Bose–Hubbard model on the body-centred tetragonal lattice at filling 1/4

Each site of the infinite body-centred tetragonal lattice (square layers, each site above the centre of a square) holds any number of bosons, n = b†b. A site has 4 in-plane bonds and 8 interlayer bonds.
H = −Σ_in-plane K_ij − 3 Σ_interlayer K_ij + Σ u_i, with K_ij = b_i†b_j + h.c. and u = 15n(n − 1).
Bound e, the lowest energy per site at mean density ⟨n⟩ = 1/4.

Bounds are rounded outwards (lower ones down, upper ones up). Gaps come from the printed numbers.

Anderson's bound writes H as a sum of overlapping cluster Hamiltonians h, each at least its lowest level. A chemical potential handles the density: replacing u by v = u + 28n shifts e by 7. Each h conserves N = Σ n, so small N can be diagonalized (levels at or near the minimum are rounded down, to certified floors). For the tail of large N, h is bounded by a sum of one-site floors, since ±K_ij ≤ n_i + n_j.
An in-plane bond has h = −K₁₂ + (1/28)(v₁ + v₂). On |1, 1⟩, |2, 0⟩ (symmetrized) it is [2, −2; −2, 43/14]. For N = 0…2 the lowest levels are 0, −0.0001, 0.465. For whole n the floor is (15/28)n² − (15/28)n ≥ 0 on each end, so h ≥ 0 for all N.
An interlayer bond has 3 times the h of an in-plane bond.
So e ≥ −7 + 2 × (−0.0001) + 4 × (−0.0003) ≥ −7.002.

For the star of bonds around a site, let h be 0.52u + 11.9n at the centre, plus the mean of 0.07u + 1.5n − 2K over its 4 in-plane neighbours, plus the mean of 0.41u + 9.9n − 12K over its 8 interlayer neighbours. For N = 0…6 the lowest levels are 0, −0.398, −0.625, −0.7241, −0.721, −0.631, −0.462, and none is below −0.218 from there to N = 19. For whole n the floor is 7.8n² − 9.9n ≥ n − 3.1 on the centre, 0.2625n² − 0.3875n ≥ n − 1.8 on each of 4 tips and 0.76875n² − 1.03125n ≥ n − 1.2625 on each of 8 tips, so h ≥ N − 20.4, which is at least −0.4 from N = 20 on. The stars add up to H with u replaced by u + 23.3n, so e ≥ −5.825 − 0.7241 ≥ −6.550.

Trial states bound e from above. The best Gutzwiller product of one-site states that was found has probabilities P(0), P(1), … ≈ 0.764, 0.223, 0.013, <0.001, … with |⟨b⟩| = 0.49. From its unrounded amplitudes, on-site energy 0.4258 and hopping −6.7967 give e ≤ −6.370. Products of clusters of 2 sites, holding 1/8 of the interlayer bonds, give −6.372. Those of 3 sites, holding 1/6 of the in-plane bonds and 1/6 of the interlayer bonds, give −6.373. Those of 4 sites, holding 1/4 of the in-plane bonds and 1/4 of the interlayer bonds, give −6.375.

In the table, a cluster's bonds first have equal weights within a class, each with its share of its ends. Then each u, n and bond gets its own weight. The chemical potential is optimized for every entry. Sectors up to the listed N are certified one by one, on symmetric states, which hold the lowest level by Perron–Frobenius. A 4-clique is four mutually bonded sites. Gaps from the reweighted bounds to −6.375 are relative to T = 6.80, the size of the hopping energy in the cluster product.
clusters | sites | N ≤ | states in the largest sector | e ≥ (equal) | e ≥ (reweighted) | gap | seconds
bonds | 2, 2 | 24 | 13 | −7.001 | −7.001 | 9.2% | 0.2
triangles | 3 | 4 | 9 | −7.001 | −7.001 | 9.2% | 0.07
4-cliques | 4 | 5 | 10 | −7.001 | −7.001 | 9.2% | 0.04
stars | 13 | 19 | 33721 | −6.556 | −6.549 | 2.6% | 32

Once averaged over the lattice's symmetries, a state has the same ⟨n⟩, ⟨u⟩ and ⟨K⟩ throughout each class, and reweighting exploits that. The optimum of the equally weighted stars has these uncertified averages:
part | averages | its best share of the class's u or K
α: 1 site of degree 12 | ⟨n⟩ = 0.26, ⟨u⟩ = 0.32 | 0.52
β: 4 sites of degree 1 | ⟨n⟩ = 0.20, ⟨u⟩ = 0.19 | 0.07
γ: 8 sites of degree 1 | ⟨n⟩ = 0.25, ⟨u⟩ = 0.28 | 0.41
4 in-plane bonds α–β | ⟨K⟩ = 0.44 | 1.00
8 interlayer bonds α–γ | ⟨K⟩ = 0.50 | 1.00
After reweighting, ⟨u⟩ = 0.31 on sites, ⟨K⟩ = 0.49 on in-plane bonds and ⟨K⟩ = 0.49 on interlayer bonds. Leaving the weights of n or of u unoptimized gives −6.554 or −6.549. With all weights free, also making equivalent sites agree on every P(n) up to n = 4 adds nothing visible. At the reweighted optimum (−6.549) the 13-site cluster has N = 3 and 4 with weights 0.75 and 0.25, and P(n) ≈ 0.760, 0.230, 0.010, <0.001, … on a site of degree 12, against 0.764, 0.223, 0.013, <0.001, … in the cluster product. Thus −6.549 ≤ e ≤ −6.375.

With the hopping scaled by s, using reweighted bonds:
s | e ≥ | Gutzwiller e ≤ | its largest |⟨b⟩|
1/4 | −1.751 | −1.437 | 0.47
1/2 | −3.501 | −3.026 | 0.48
3/4 | −5.251 | −4.682 | 0.49
5/4 | −8.751 | −8.077 | 0.49
3/2 | −10.501 | −9.795 | 0.50
2 | −14.001 | −13.249 | 0.50
As e is concave in s, the true hopping energy at s = 1 is at least (−14.001 + 6.375)/1 = −7.626 and at most (−6.375 + 1.751)/0.75 < −6.165.